Bazley against Temple for masses 3, 1 and 5 and charges −1, −1 and 20

In the 3D continuum (ħ = 1), three particles with masses 3, 1 and 5 and charges −1, −1 and 20 have
H = p₁²/6 + p₂²/2 + p₃²/10 + 1/r₁₂ − 20/r₁₃ − 20/r₂₃.
E is the bottom of the spectrum at zero total momentum.

Final and intermediate bounds are rounded outwards (lower ones down, upper ones up), with the masses around a fixed centre rounded up. Gaps come from the printed bounds.

1. Bazley's projection. Since p₃² = (p₁ + p₂)² = p₁²/2 − p₂² + 2((1/2)p₁ + p₂)², the kinetic energy is at least that of masses 2.31 and 5/4 around a fixed centre. Without 1/r₁₂ the ground state is exp(−46.2r₁₃ − 25r₂₃), at −462 − 250 = −712, and the next level is 375/2 higher. That alone gives E ≥ −712. The bare ground state has ⟨r₁₂⟩ = 3/92.4 + 3/50 − (3·46.2² + 7·46.2·25 + 3·25²)/(2·71.2³) ≤ 0.06981, so by Cauchy–Schwarz 1/r₁₂ is at least 1/0.06981 times its projector. That lifts this one state and leaves the next level where it is.
E ≥ −712 + min(1/0.06981, 375/2) ≥ −697.68. It also shows that H's second level is at least −524.5.

2. Unscreened exponents. For ψ = exp(−37.5r₁₃ − 16.7r₂₃),
Hψ/ψ = −542.334 + 0.04/r₂₃ + 1/r₁₂ − 125.25·cos θ, with θ the angle at 3.
1/r₁₃ has mean and standard deviation 37.5, and 1/r₂₃ has 16.7; cos θ has mean 0 and variance 1/3. These are independent. Particle 2's cloud has the potential 1/r − (16.7 + 1/r)e^(−33.4r), and ⟨1/r₁₂²⟩ = ∫k dk/((1 + k²/5625)(1 + k²/1115.56))².
⟨1/r₁₂⟩ = 37.5·16.7·(37.5² + 3·37.5·16.7 + 16.7²)/54.2³ ≈ 14.01762
⟨1/r₁₂²⟩ = 2·626.25²·1685.14/1127.36² − 8·626.25⁴·ln(37.5/16.7)/1127.36³ ≈ 345.2942, so Var(1/r₁₂) ≈ 148.80
⟨1/(r₁₂r₁₃)⟩ = 37.5²·16.7·70.9/54.2² ≈ 566.7959, so their covariance is about 41.135
⟨1/(r₁₂r₂₃)⟩ = 16.7²·37.5·91.7/54.2² ≈ 326.4638, so their covariance is about 92.370
⟨cos θ/r₁₂⟩ = 626.25²/54.2³ ≈ 2.4632
H's mean is −542.334 + 0.04·16.7 + 14.01762, between −527.65 and −527.64, so E ≤ −527.64. Its variance, about (0.04·16.7)² + 125.25²/3 + 148.80 + 0.08·92.370 − 250.5·2.4632, is at most 4769.
Temple's inequality, mean − variance/(second level − mean), gives E ≥ −527.65 − 4769/(527.64 − 524.5) ≥ −2046.44.

3. Screened exponents. For ψ = exp(−37.3r₁₃ − 16r₂₃),
Hψ/ψ = −196729/375 − 8/(75r₁₃) − 0.8/r₂₃ + 1/r₁₂ − 119.36·cos θ.
1/r₁₃ has mean and standard deviation 37.3, and 1/r₂₃ has 16.
⟨1/r₁₂⟩ = 37.3·16·(37.3² + 3·37.3·16 + 16²)/53.3³ ≈ 13.54921
⟨1/r₁₂²⟩ = 2·596.8²·1647.29/1135.29² − 8·596.8⁴·ln(37.3/16)/1135.29³ ≈ 323.3913, so Var(1/r₁₂) ≈ 139.81
⟨1/(r₁₂r₁₃)⟩ = 37.3²·16·69.3/53.3² ≈ 543.0208, so their covariance is about 37.635
⟨1/(r₁₂r₂₃)⟩ = 16²·37.3·90.6/53.3² ≈ 304.5247, so their covariance is about 87.737
⟨cos θ/r₁₂⟩ = 596.8²/53.3³ ≈ 2.3522
H's mean is −196729/375 − (8/75)·37.3 − 0.8·16 + 13.54921, between −527.85 and −527.84, so E ≤ −527.84. Its variance, about ((8/75)·37.3)² + (0.8·16)² + 119.36²/3 + 139.81 − (16/75)·37.635 − 1.6·87.737 − 238.72·2.3522, is at most 4359.
Temple's inequality gives E ≥ −527.85 − 4359/(527.84 − 524.5) ≥ −1832.94.

Result: −697.68 ≤ E ≤ −527.84. Relative to the trial state's total binding, 527.84, the gaps are 34.9% (no repulsion), 32.2% (Bazley), 288% (Temple, unscreened exponents) and 247% (Temple, screened exponents). A large basis gives −533.16 (uncertified), 164.52 above the lower bound and 5.32 below the upper. By Eckart's inequality, the ground state's weight in exp(−37.3r₁₃ − 16r₂₃) is at least (527.84 − 524.5)/(697.68 − 524.5) ≥ 0.01.

Second case. Three particles with masses 3, 1 and 5 and charges −1/2, −1 and 20 have
H = p₁²/6 + p₂²/2 + p₃²/10 + 1/(2r₁₂) − 10/r₁₃ − 20/r₂₃.

1. Bazley's projection. Since p₃² = (p₁ + p₂)² = p₁²/5 − p₂²/4 + (5/4)(0.8p₁ + p₂)², the kinetic energy is at least that of masses 2.68 and 1.06 around a fixed centre. Without 1/(2r₁₂) the ground state is exp(−26.8r₁₃ − 21.2r₂₃), at −134 − 212 = −346, and the next level is 201/2 higher. That alone gives E ≥ −346. The bare ground state has ⟨r₁₂⟩ = 3/53.6 + 3/42.4 − (3·26.8² + 7·26.8·21.2 + 3·21.2²)/(2·48³) ≤ 0.09291, so by Cauchy–Schwarz 1/(2r₁₂) is at least (1/2)/0.09291 times its projector.
E ≥ −346 + min((1/2)/0.09291, 201/2) ≥ −340.619. It also shows that H's second level is at least −245.5.

2. Unscreened exponents. For ψ = exp(−18.8r₁₃ − 16.7r₂₃),
Hψ/ψ = −392377/1500 + 2/(75r₁₃) + 0.04/r₂₃ + 1/(2r₁₂) − 62.792·cos θ, with θ the angle at 3.
1/r₁₃ has mean and standard deviation 18.8, and 1/r₂₃ has 16.7; cos θ has mean 0 and variance 1/3. These are independent. Particle 2's cloud has the potential 1/r − (16.7 + 1/r)e^(−33.4r), and ⟨1/r₁₂²⟩ = ∫k dk/((1 + k²/1413.76)(1 + k²/1115.56))².
⟨1/r₁₂⟩ = 18.8·16.7·(18.8² + 3·18.8·16.7 + 16.7²)/35.5³ ≈ 11.04719
⟨1/r₁₂²⟩ = 2·313.96²·632.33/74.55² − 8·313.96⁴·ln(18.8/16.7)/74.55³ ≈ 208.4282, so Var(1/r₁₂) ≈ 86.388
⟨1/(r₁₂r₁₃)⟩ = 18.8²·16.7·52.2/35.5² ≈ 244.4815, so their covariance is about 36.794
⟨1/(r₁₂r₂₃)⟩ = 16.7²·18.8·54.3/35.5² ≈ 225.9092, so their covariance is about 41.421
⟨cos θ/r₁₂⟩ = 313.96²/35.5³ ≈ 2.2032
H's mean is −392377/1500 + (2/75)·18.8 + 0.04·16.7 + (1/2)·11.04719, between −254.892 and −254.891, so E ≤ −254.891. Its variance, about ((2/75)·18.8)² + (0.04·16.7)² + 62.792²/3 + (1/4)·86.388 + (2/75)·36.794 + 0.04·41.421 − 62.792·2.2032, is at most 1201.
Temple's inequality, mean − variance/(second level − mean), gives E ≥ −254.892 − 1201/(254.891 − 245.5) ≥ −382.781.

3. Screened exponents. For ψ = exp(−18.5r₁₃ − 16.5r₂₃),
Hψ/ψ = −15277/60 − 2/(15r₁₃) − 0.2/r₂₃ + 1/(2r₁₂) − 61.05·cos θ.
1/r₁₃ has mean and standard deviation 18.5, and 1/r₂₃ has 16.5.
⟨1/r₁₂⟩ = 18.5·16.5·(18.5² + 3·18.5·16.5 + 16.5²)/35³ ≈ 10.894666
⟨1/r₁₂²⟩ = 2·305.25²·614.5/70² − 8·305.25⁴·ln(18.5/16.5)/70³ ≈ 202.70298, so Var(1/r₁₂) ≈ 84.009
⟨1/(r₁₂r₁₃)⟩ = 18.5²·16.5·51.5/35² ≈ 237.40974, so their covariance is about 35.858
⟨1/(r₁₂r₂₃)⟩ = 16.5²·18.5·53.5/35² ≈ 219.96689, so their covariance is about 40.205
⟨cos θ/r₁₂⟩ = 305.25²/35³ ≈ 2.1732
H's mean is −15277/60 − (2/15)·18.5 − 0.2·16.5 + (1/2)·10.894666, between −254.937 and −254.936, so E ≤ −254.936. Its variance, about ((2/15)·18.5)² + (0.2·16.5)² + 61.05²/3 + (1/4)·84.009 − (2/15)·35.858 − 0.2·40.205 − 61.05·2.1732, is at most 1135.
Temple's inequality gives E ≥ −254.937 − 1135/(254.936 − 245.5) ≥ −375.222.

Result: −340.619 ≤ E ≤ −254.936. Relative to the trial state's total binding, 254.936, the gaps are 35.7% (no repulsion), 33.6% (Bazley), 50.1% (Temple, unscreened exponents) and 47.2% (Temple, screened exponents). A large basis gives −257.758 (uncertified). By Eckart's inequality, the ground state's weight in exp(−18.5r₁₃ − 16.5r₂₃) is at least (254.936 − 245.5)/(340.619 − 245.5) ≥ 0.09.

Third case. Three particles with masses 3, 1 and 5 and charges −3/4, −1 and 20 have
H = p₁²/6 + p₂²/2 + p₃²/10 + 3/(4r₁₂) − 15/r₁₃ − 20/r₂₃.

1. Bazley's projection. Since p₃² = (p₁ + p₂)² = 0.4p₁² − 2p₂²/3 + (5/3)(0.6p₁ + p₂)², the kinetic energy is at least that of masses 2.42 and 1.16 around a fixed centre. Without 3/(4r₁₂) the ground state is exp(−36.3r₁₃ − 23.2r₂₃), at −1089/4 − 232 = −2017/4, and the next level is 174 higher. That alone gives E ≥ −504.25. The bare ground state has ⟨r₁₂⟩ = 3/72.6 + 3/46.4 − (3·36.3² + 7·36.3·23.2 + 3·23.2²)/(2·(119/2)³) ≤ 0.07877, so by Cauchy–Schwarz 3/(4r₁₂) is at least (3/4)/0.07877 times its projector.
E ≥ −2017/4 + min((3/4)/0.07877, 174) ≥ −494.729. It also shows that H's second level is at least −330.25.

2. Unscreened exponents. For ψ = exp(−28.1r₁₃ − 16.7r₂₃),
Hψ/ψ = −113369/300 − 1/(75r₁₃) + 0.04/r₂₃ + 3/(4r₁₂) − 93.854·cos θ, with θ the angle at 3.
1/r₁₃ has mean and standard deviation 28.1, and 1/r₂₃ has 16.7; cos θ has mean 0 and variance 1/3. These are independent. Particle 2's cloud has the potential 1/r − (16.7 + 1/r)e^(−33.4r), and ⟨1/r₁₂²⟩ = ∫k dk/((1 + k²/3158.44)(1 + k²/1115.56))².
⟨1/r₁₂⟩ = 28.1·16.7·(28.1² + 3·28.1·16.7 + 16.7²)/44.8³ ≈ 12.9239
⟨1/r₁₂²⟩ = 2·469.27²·1068.5/510.72² − 8·469.27⁴·ln(28.1/16.7)/510.72³ ≈ 288.764, so Var(1/r₁₂) ≈ 121.74
⟨1/(r₁₂r₁₃)⟩ = 28.1²·16.7·61.5/44.8² ≈ 404.062, so their covariance is about 40.900
⟨1/(r₁₂r₂₃)⟩ = 16.7²·28.1·72.9/44.8² ≈ 284.650, so their covariance is about 68.821
⟨cos θ/r₁₂⟩ = 469.27²/44.8³ ≈ 2.4491
H's mean is −113369/300 − (1/75)·28.1 + 0.04·16.7 + (3/4)·12.9239, between −367.911 and −367.910, so E ≤ −367.910. Its variance, about ((1/75)·28.1)² + (0.04·16.7)² + 93.854²/3 + (9/16)·121.74 − 0.02·40.900 + 0.06·68.821 − 140.781·2.4491, is at most 2664.
Temple's inequality, mean − variance/(second level − mean), gives E ≥ −367.911 − 2664/(367.910 − 330.25) ≥ −438.650.

3. Screened exponents. For ψ = exp(−28r₁₃ − 16.3r₂₃),
Hψ/ψ = −552721/1500 − 1/(15r₁₃) − 0.44/r₂₃ + 3/(4r₁₂) − 91.28·cos θ.
1/r₁₃ has mean and standard deviation 28, and 1/r₂₃ has 16.3.
⟨1/r₁₂⟩ = 28·16.3·(28² + 3·28·16.3 + 16.3²)/44.3³ ≈ 12.69845
⟨1/r₁₂²⟩ = 2·456.4²·1049.69/518.31² − 8·456.4⁴·ln(28/16.3)/518.31³ ≈ 279.0542, so Var(1/r₁₂) ≈ 117.80
⟨1/(r₁₂r₁₃)⟩ = 28²·16.3·60.6/44.3² ≈ 394.6107, so their covariance is about 39.054
⟨1/(r₁₂r₂₃)⟩ = 16.3²·28·72.3/44.3² ≈ 274.0716, so their covariance is about 67.087
⟨cos θ/r₁₂⟩ = 456.4²/44.3³ ≈ 2.3960
H's mean is −552721/1500 − (1/15)·28 − 0.44·16.3 + (3/4)·12.69845, between −367.996 and −367.995, so E ≤ −367.995. Its variance, about ((1/15)·28)² + (0.44·16.3)² + 91.28²/3 + (9/16)·117.80 − 0.1·39.054 − 0.66·67.087 − 136.92·2.3960, is at most 2523.
Temple's inequality gives E ≥ −367.996 − 2523/(367.995 − 330.25) ≥ −434.840.

Result: −434.840 ≤ E ≤ −367.995. Relative to the trial state's total binding, 367.995, the gaps are 37.0% (no repulsion), 34.4% (Bazley), 19.2% (Temple, unscreened exponents) and 18.2% (Temple, screened exponents). A large basis gives −372.275 (uncertified). By Eckart's inequality, the ground state's weight in exp(−28r₁₃ − 16.3r₂₃) is at least (367.995 − 330.25)/(434.840 − 330.25) ≥ 0.36.